Three particles on a line with contact forces, of masses 1, 2 and 1

In the 1D continuum (ħ = 1), three particles with masses 1, 2 and 1 have
H = p₁²/2 + p₂²/4 + p₃²/2 − 4δ(x₁₂) − 4δ(x₁₃) − δ(x₂₃).
E is the bottom of the spectrum at zero total momentum, with no exchange symmetry imposed. Here xᵢⱼ = xᵢ − xⱼ.

Final and intermediate bounds are rounded outwards (lower ones down, upper ones up). Percentage gaps come from the printed bounds.

1. Pairs. If the momentum k is conjugate to a separation x, the lowest level of ak² − gδ(x) is −g²/(4a). A sum of such terms is at least the sum of their minima, and repulsions can be dropped. If each particle splits its kinetic energy equally among its pairs, they get a = 3/8, 1/2, 3/8, and E ≥ −(16/(3/8) + 16/(1/2) + 1/(3/8))/4 = −58/3 ≥ −19.34.

2. Better shares. Each of these momenta is conjugate to its pair's separation, and is squared using p₁ + p₂ + p₃ = 0:
k₁₂ = 0.46p₁ − 0.54p₂, k₁₂² = 0.46p₁² + 0.54p₂² − 0.2484p₃²
k₁₃ = 0.32p₁ − 0.68p₃, k₁₃² = 0.32p₁² − 0.2176p₂² + 0.68p₃²
k₂₃ = p₂/3 − 2p₃/3, k₂₃² = −2p₁²/9 + p₂²/3 + 2p₃²/3
The kinetic energy is at least 0.648k₁₂² + 0.772k₁₃² + 0.204k₂₃², term by term:
p₁²: 0.46·0.648 + 0.32·0.772 − (2/9)·0.204 ≤ 1/2
p₂²: 0.54·0.648 − 0.2176·0.772 + (1/3)·0.204 ≤ 1/4
p₃²: −0.2484·0.648 + 0.68·0.772 + (2/3)·0.204 ≤ 1/2
So E ≥ −(16/0.648 + 16/0.772 + 1/0.204)/4 ≥ −12.58.

3. Local energy. The kinks of ψ = exp(−(2/3)(4|x₁₂| + 3|x₁₃| + |x₂₃|)) cancel every δ. With the particles in a given order, ψ decays along each gap at a rate that sums the coefficients across it. Let Q = Σ (change of rate at a particle)²/(its mass). With rates in units of 2/3, Hψ/ψ = −(2/9)Q. Up to symmetry the orders are
123: rates 7, 4; Q = 7² + 3²/2 + 4² = 139/2
132: rates 7, 5; Q = 7² + 2² + 5²/2 = 131/2
213: rates 5, 4; Q = 5²/2 + 1² + 4² = 59/2
By Barta's inequality the worst order, 123, gives E ≥ −(2/9)·(139/2) = −139/9 ≥ −15.45.

4. The same ψ as a trial state. An order's weight is its relative multiplicity (1 unless marked) over the product of its rates:
Σ weights = 1/28 + 1/35 + 1/20 = 4/35 ≤ 0.11429,
Σ weights·Q = (139/2)/28 + (131/2)/35 + (59/2)/20 = 204/35 ≥ 5.8285,
so E ≤ −(2/9)·5.8285/0.11429 ≤ −11.33.

Result: −12.58 ≤ E ≤ −11.33. Relative to the trial state's total binding, 11.33, the gaps are 70.7% (equal shares), 11.0% (tuned shares) and 36.4% (local energy). Orders equivalent to 123 hold 31.25% of ψ², and those equivalent to 213, with the largest weight, hold 43.75%.

The same argument bounds each pair of fragments. Their largest Q add up to one of these values, each shown for one split:
23 and 1: 1²/2 + 1² = 3/2
13 and 2: 3² + 3² = 18
12 and 3: 4² + 4²/2 = 24
So the break-up threshold is at least −(2/9)·24 ≥ −5.34, and the cluster is bound by at least 5.99.

Second case. Three particles with masses 2, 1 and 1 have
H = p₁²/4 + p₂²/2 + p₃²/2 − δ(x₁₂) − 2δ(x₁₃) − 4δ(x₂₃).

1. Pairs. If each particle splits its kinetic energy equally among its pairs, they get a = 3/8, 3/8, 1/2, and E ≥ −(1/(3/8) + 4/(3/8) + 16/(1/2))/4 = −34/3 ≥ −11.334.

2. Better shares. Each of these momenta is conjugate to its pair's separation, and is squared using p₁ + p₂ + p₃ = 0:
k₁₂ = 0.6p₁ − 0.4p₂, k₁₂² = 0.6p₁² + 0.4p₂² − 0.24p₃²
k₁₃ = 2p₁/3 − p₃/3, k₁₃² = 2p₁²/3 − 2p₂²/9 + p₃²/3
k₂₃ = 0.56p₂ − 0.44p₃, k₂₃² = −0.2464p₁² + 0.56p₂² + 0.44p₃²
The kinetic energy is at least 0.25k₁₂² + 0.484k₁₃² + 0.906k₂₃², term by term:
p₁²: 0.6·0.25 + (2/3)·0.484 − 0.2464·0.906 ≤ 1/4
p₂²: 0.4·0.25 − (2/9)·0.484 + 0.56·0.906 ≤ 1/2
p₃²: −0.24·0.25 + (1/3)·0.484 + 0.44·0.906 ≤ 1/2
So E ≥ −(1/0.25 + 4/0.484 + 16/0.906)/4 ≥ −7.482.

3. Local energy. The kinks of ψ = exp(−(2/3)(|x₁₂| + 2|x₁₃| + 3|x₂₃|)) cancel every δ. With rates in units of 2/3, Hψ/ψ = −(2/9)Q. Up to symmetry the orders are
123: rates 3, 5; Q = 3²/2 + 2² + 5² = 67/2
132: rates 3, 4; Q = 3²/2 + 1² + 4² = 43/2
213: rates 4, 5; Q = 4² + 1²/2 + 5² = 83/2
By Barta's inequality the worst order, 213, gives E ≥ −(2/9)·(83/2) = −83/9 ≥ −9.223.

4. The same ψ as a trial state.
Σ weights = 1/15 + 1/12 + 1/20 = 0.2,
Σ weights·Q = (67/2)/15 + (43/2)/12 + (83/2)/20 = 6.1,
so E ≤ −(2/9)·6.1/0.2 = −61/9 ≤ −6.777.

Result: −7.482 ≤ E ≤ −6.777. Relative to the trial state's total binding, 6.777, the gaps are 67.2% (equal shares), 10.4% (tuned shares) and 36.1% (local energy). Orders equivalent to 213 hold 25.0% of ψ², and those equivalent to 132, with the largest weight, hold 41.7%.

The same argument bounds each pair of fragments. Their largest Q add up to one of these values, each shown for one split:
23 and 1: 3² + 3² = 18
13 and 2: 2²/2 + 2² = 6
12 and 3: 1²/2 + 1² = 3/2
So the break-up threshold is at least −(2/9)·18 = −4, and the cluster is bound by at least 2.777.

Third case. Three particles with masses 2, 1 and 1 have
H = p₁²/4 + p₂²/2 + p₃²/2 − 6δ(x₁₂) − 2δ(x₁₃) − 3δ(x₂₃).

1. Pairs. If each particle splits its kinetic energy equally among its pairs, they get a = 3/8, 3/8, 1/2, and E ≥ −(36/(3/8) + 4/(3/8) + 9/(1/2))/4 = −187/6 ≥ −31.17.

2. Better shares. Each of these momenta is conjugate to its pair's separation, and is squared using p₁ + p₂ + p₃ = 0:
k₁₂ = 0.4p₁ − 0.6p₂, k₁₂² = 0.4p₁² + 0.6p₂² − 0.24p₃²
k₁₃ = p₁/5 − 0.8p₃, k₁₃² = p₁²/5 − 0.16p₂² + 0.8p₃²
k₂₃ = p₂/4 − 3p₃/4, k₂₃² = −3p₁²/16 + p₂²/4 + 3p₃²/4
The kinetic energy is at least 0.703k₁₂² + 0.339k₁₃² + 0.529k₂₃², term by term:
p₁²: 0.4·0.703 + 0.2·0.339 − (3/16)·0.529 ≤ 1/4
p₂²: 0.6·0.703 − 0.16·0.339 + (1/4)·0.529 ≤ 1/2
p₃²: −0.24·0.703 + 0.8·0.339 + (3/4)·0.529 ≤ 1/2
So E ≥ −(36/0.703 + 4/0.339 + 9/0.529)/4 ≥ −20.01.

3. Local energy. The kinks of ψ = exp(−(1/6)(24|x₁₂| + 8|x₁₃| + 9|x₂₃|)) cancel every δ. With rates in units of 1/6, Hψ/ψ = −(1/72)Q. Up to symmetry the orders are
123: rates 32, 17; Q = 32²/2 + 15² + 17² = 1026
132: rates 32, 33; Q = 32²/2 + 1² + 33² = 1602
213: rates 33, 17; Q = 33² + 16²/2 + 17² = 1506
By Barta's inequality the worst order, 132, gives E ≥ −(1/72)·1602 = −22.25.

4. The same ψ as a trial state.
Σ weights = 1/544 + 1/1056 + 1/561 = 41/8976 ≤ 0.0045678,
Σ weights·Q = 1026/544 + 1602/1056 + 1506/561 = 9107/1496 ≥ 6.0875,
so E ≤ −(1/72)·6.0875/0.0045678 ≤ −18.50.

Result: −20.01 ≤ E ≤ −18.50. Relative to the trial state's total binding, 18.50, the gaps are 68.5% (equal shares), 8.2% (tuned shares) and 20.3% (local energy). Orders equivalent to 132 hold 20.7% of ψ², and those equivalent to 123, with the largest weight, hold 40.2%.

The same argument bounds each pair of fragments. Their largest Q add up to one of these values, each shown for one split:
23 and 1: 9² + 9² = 162
13 and 2: 8²/2 + 8² = 96
12 and 3: 24²/2 + 24² = 864
So the break-up threshold is at least −(1/72)·864 = −12, and the cluster is bound by at least 6.5.